Random isotopes in a harmonic striped square lattice: the zero-point energy

Atoms of mass 1 on the infinite striped square lattice (rows of A sites alternate with rows of B sites) have one displacement x each. An A site (1/2 of all) has 2 AA bonds and 2 AB bonds, and a B site has 2 AB bonds and 2 BB bonds. A bond costs ½K(x_i − x_j)², with K = 2 (AA), 1 (AB) and 2 (BB), and each site has a tether 2x². Independently, with probability 1/2, each A atom has its mass multiplied by 1/2.
Bound the quantum ground-state energy per atom, e, with ħ = 1.

Bounds and ranges, including those in percent, are rounded outwards (lower ends down, upper ends up). Gaps and other percentages come from the printed bounds.

Let ξ = 1 or 2 be the factor on an A atom's inverse mass, so that ξ_k = ⟨ξᵏ⟩ = 3/2, 5/2, 9/2, 17/2. With D the force-constant matrix in mass-weighted coordinates, e = ½ tr √D per atom. This is 1.559957 to 1.559958 if every ξ = 1, and 1.883203 to 1.883204 if every ξ = 2. It is jointly concave in the ξ's and, as a trace norm, jointly convex in their square roots. By Jensen's inequality, the uniform crystal with ξ = 3/2 gives e ≤ 1.7354, and that with ξ = 1.457 ≤ ⟨√ξ⟩² gives e ≥ 1.7215. With Φ the force constants, D has the spectrum of D′ = √Φ M⁻¹ √Φ, which is linear in the ξ's. Raising one ξ lowers D′^(−1/2), and with it the slope of e in any other, so e is also concave in the probability. Two pure domains thus give e ≥ 1/2 × 1.559957 + 1/2 × 1.883203 ≥ 1.7215.

At most μ₀ = 1 mode per atom can have ω > 0. The moments μ_k = tr Dᵏ per atom are sums over closed walks on the atoms. Staying has the weight 10/m on A and 10/m on B, and stepping along a bond −K/m. Using one A atom j times brings a factor ξ_j:
μ₁ = 5 + 5ξ₁ = 25/2
μ₂ = 54 + 2ξ₁ + 50ξ₂ + 4ξ₁² = 191
μ₃ = 620 + 30ξ₁ + 30ξ₂ + 500ξ₃ + 120ξ₁ξ₂ = 3440
μ₄ = 7448 + 432ξ₁ + 404ξ₂ + 34ξ₁² + 400ξ₃ + 32ξ₁ξ₂ + 5000ξ₄ + 1600ξ₁ξ₃ + 816ξ₂² + 32ξ₁²ξ₂ = 139365/2

Now 2e sums ω over the modes, and μ_k sums ω²ᵏ. By Hölder's inequality, e ≤ ½√(μ₀μ₁) ≤ 1.7678 and e ≥ ½√(μ₁³/μ₂) ≥ 1.5988. Polynomials that are nonnegative for ω ≥ 0 and have no odd power beyond ω, summed over the modes, do better:
(ω − 3)²(ω − 5)²(ω² + 16ω + 79) = ω⁶ − 83ω⁴ + 3811ω² − 15360ω + 17775 ≥ 0, so 30720e ≤ 17775μ₀ + 3811μ₁ − 83μ₂ + μ₃, or e ≤ 1.7253.
ω(ω − 3)²(ω − 5)²(79ω³ + 1264ω² + 7201ω + 15360) = 79ω⁸ − 5597ω⁶ + 145549ω⁴ − 2066175ω² + 3456000ω ≥ 0, so 6912000e ≥ 2066175μ₁ − 145549μ₂ + 5597μ₃ − 79μ₄, or e ≥ 1.7037.

Such polynomials with n double roots need the moments up to μ_2n, and the best roots are Gauss nodes. The moments are exact, from an expansion in the fluctuations of ξ with the listed number of terms.
n | μ_2n/μ_(2n−1) | terms | e ≥ | e ≤ | gap/upper bound | seconds from n − 1 to n
2 | 20.3 | 323 | 1.7068 | 1.7247 | 1.0% | 0.002
3 | 23.0 | 1252 | 1.71919 | 1.72202 | 0.16% | 0.004
4 | 24.3 | 4346 | 1.72132 | 1.72177 | 0.026% | 0.008
5 | 24.9 | 14317 | 1.721661 | 1.721738 | 0.0045% | 0.02
6 | 25.4 | 45907 | 1.721720 | 1.721734 | 0.00081% | 0.08
7 | 25.7 | 143798 | 1.721730 | 1.721733 | 0.00017% | 0.3
In all, 1.721730 ≤ e ≤ 1.721733.

The random mixture lies 0.008% to 0.009% above two pure domains, so zero-point motion strictly favours demixing. At other probabilities, with n = 8:
probability | μ₁ | μ₂ | e ≥ | e ≤ | excess over domains
0.1 | 10.5 | 126.04 | 1.592336 | 1.592337 | 0.003% to 0.004%
0.25 | 11.25 | 150.25 | 1.640882 | 1.640883 | 0.006% to 0.007%
0.75 | 13.75 | 232.25 | 1.802506 | 1.802507 | 0.006% to 0.007%
0.9 | 14.5 | 257.24 | 1.850933 | 1.850935 | 0.002% to 0.004%